Width of the first band of the optical superlattice −cos 2x + 1.5 cos 4x + 1.5 cos 6x − 2 cos 8x

An atom on the infinite line has H = −d²/dx² + V with V = −cos 2x + 1.5 cos 4x + 1.5 cos 6x − 2 cos 8x, of period π, in recoil units. Bound the width of band 1, counting the lowest as 1.

Bounds are rounded outwards (lower ones down, upper ones up). Percentages, and bounds on the width for this V, come from the printed numbers.

V is even, so by Floquet theory gap n lies between the levels aₙ and bₙ that grow out of cos nx and sin nx. Band 1 runs from a₀ to min(a₁, b₁), and bounding all three as below shows that these are a₀ and a₁. Subdividing the period proves V ≥ v = −3.89, against −6 from the amplitudes alone.

a₀ is the lowest level among 1, cos 2x, cos 4x, …, where
V × 1 = −cos 2x + 1.5 cos 4x + 1.5 cos 6x − 2 cos 8x
V cos 2x = −0.5 + 0.75 cos 2x + 0.25 cos 4x − 0.25 cos 6x + 0.75 cos 8x − cos 10x
V cos 4x = 0.75 + 0.25 cos 2x − cos 4x − 0.5 cos 6x + 0.75 cos 8x + 0.75 cos 10x − cos 12x
Twice the mean of f(H − E)g, for f and g up to cos 4x, is the matrix

  [−2E, −1, 1.5]
  [−1, 4.75 − E, 0.25]
  [1.5, 0.25, 15 − E]

At E = −0.18 its pivots in Gaussian elimination (exact in sign) are 0.360, 2.15 and −0.134. As one is negative, min–max gives a₀ < −0.18. On the omitted waves H − E ≥ q² + v − E, where q ≥ 6 is the wave number. So the Schur complement is at least the matrix minus Σ uuᵀ/(q² + v − E), with u each wave's column of couplings. For the lower bound take E = −0.245:

omitted | u | denominator
cos 6x | (1.5, −0.25, −0.5) | 36 − 3.89 + 0.245 = 32.355
cos 8x | (−2, 0.75, 0.75) | 64 − 3.89 + 0.245 = 60.355
cos 10x | (0, −1, 0.75) | 100 − 3.89 + 0.245 = 96.355
cos 12x | (0, 0, −1) | 144 − 3.89 + 0.245 = 140.355

The entries that change are
(1, 1): 0.49 − 2.25/32.355 − 4/60.355 ≈ 0.35418443
(1, 2): −1 + 0.375/32.355 + 1.5/60.355 ≈ −0.96355688
(1, 3): 1.5 + 0.75/32.355 + 1.5/60.355 ≈ 1.54803330
(2, 2): 4.995 − 0.0625/32.355 − 0.5625/60.355 − 1/96.355 ≈ 4.97337016
(2, 3): 0.25 − 0.125/32.355 − 0.5625/60.355 + 0.75/96.355 ≈ 0.24460047
(3, 3): 15.245 − 0.25/32.355 − 0.5625/60.355 − 0.5625/96.355 − 1/140.355 ≈ 15.21499078

The pivots become 0.354, 2.35 and 0.00686. As none is negative, a₀ ≥ −0.245.

a₁ is the lowest level among cos x, cos 3x, cos 5x, …, where
V cos x = −0.5 cos x + 0.25 cos 3x + 1.5 cos 5x − 0.25 cos 7x − cos 9x
V cos 3x = 0.25 cos x + 0.75 cos 3x − 1.5 cos 5x + 0.75 cos 7x + 0.75 cos 9x − cos 11x
V cos 5x = 1.5 cos x − 1.5 cos 3x − 0.5 cos 7x + 0.75 cos 9x + 0.75 cos 11x − cos 13x
Up to cos 5x the matrix is

  [0.5 − E, 0.25, 1.5]
  [0.25, 9.75 − E, −1.5]
  [1.5, −1.5, 25 − E]

At E = 0.396 its pivots are 0.104, 8.75 and −0.00888. As one is negative, a₁ < 0.396. For the lower bound take E = 0.379:

omitted | u | denominator
cos 7x | (−0.25, 0.75, −0.5) | 49 − 3.89 − 0.379 = 44.731
cos 9x | (−1, 0.75, 0.75) | 81 − 3.89 − 0.379 = 76.731
cos 11x | (0, −1, 0.75) | 121 − 3.89 − 0.379 = 116.731
cos 13x | (0, 0, −1) | 169 − 3.89 − 0.379 = 164.731

The entries that change are
(1, 1): 0.121 − 0.0625/44.731 − 1/76.731 ≈ 0.10657
(1, 2): 0.25 + 0.1875/44.731 + 0.75/76.731 ≈ 0.26397
(1, 3): 1.5 − 0.125/44.731 + 0.75/76.731 ≈ 1.50698
(2, 2): 9.371 − 0.5625/44.731 − 0.5625/76.731 − 1/116.731 ≈ 9.34253
(2, 3): −1.5 + 0.375/44.731 − 0.5625/76.731 + 0.75/116.731 ≈ −1.49252
(3, 3): 24.621 − 0.25/44.731 − 0.5625/76.731 − 0.5625/116.731 − 1/164.731 ≈ 24.59719

The pivots become 0.107, 8.69 and 0.145. As none is negative, a₁ ≥ 0.379.

So 0.559 ≤ a₁ − a₀ ≤ 0.641. With other numbers of waves in each sector:

waves | a₀ | a₁ | uncertainty/width | time
1 | [−0.75, 0.01] | [0.36, 0.51] | 147% | 4 ms
2 | [−0.26, −0.10] | [0.36, 0.50] | 48% | 3 ms
3 | [−0.245, −0.180] | [0.379, 0.396] | 13% | 11 ms
4 | [−0.241, −0.210] | [0.379, 0.395] | 7.6% | 2 ms
5 | [−0.23905, −0.23846] | [0.380338, 0.380377] | 0.10% | 3 ms
6 | [−0.239022, −0.238977] | [0.380338, 0.380376] | 0.013% | 2 ms
7 | [−0.239021, −0.239008] | [0.38033933, 0.38034011] | 0.0022% | 3 ms
8 | [−0.2390205, −0.2390189] | [0.38033933, 0.38033999] | 0.00036% | 3 ms

The width therefore lies in [0.61935823, 0.61936049], about 62% of the free value 1 − 0.

A band's Wannier function is centred on x = 0 if its two edges have the same parity, and on π/2 otherwise (Kohn, Zak). Certified with up to 24 waves, and rounded outwards:

band | bottom | top | centre
1 | a₀ ≥ −0.24 | a₁ ≤ 0.39 | 0
2 | b₁ ≥ 1.19 | b₂ ≤ 3.03 | 0
3 | a₂ ≥ 4.82 | b₃ ≤ 8.44 | π/2

Changing one amplitude:

amplitude of cos 8x | width of band 1
2 | [0.584, 0.585]
0 | [0.603, 0.604]
−1 | [0.611, 0.612]
−2 | [0.619, 0.620]
−4 | [0.631, 0.632]
−6 | [0.639, 0.640]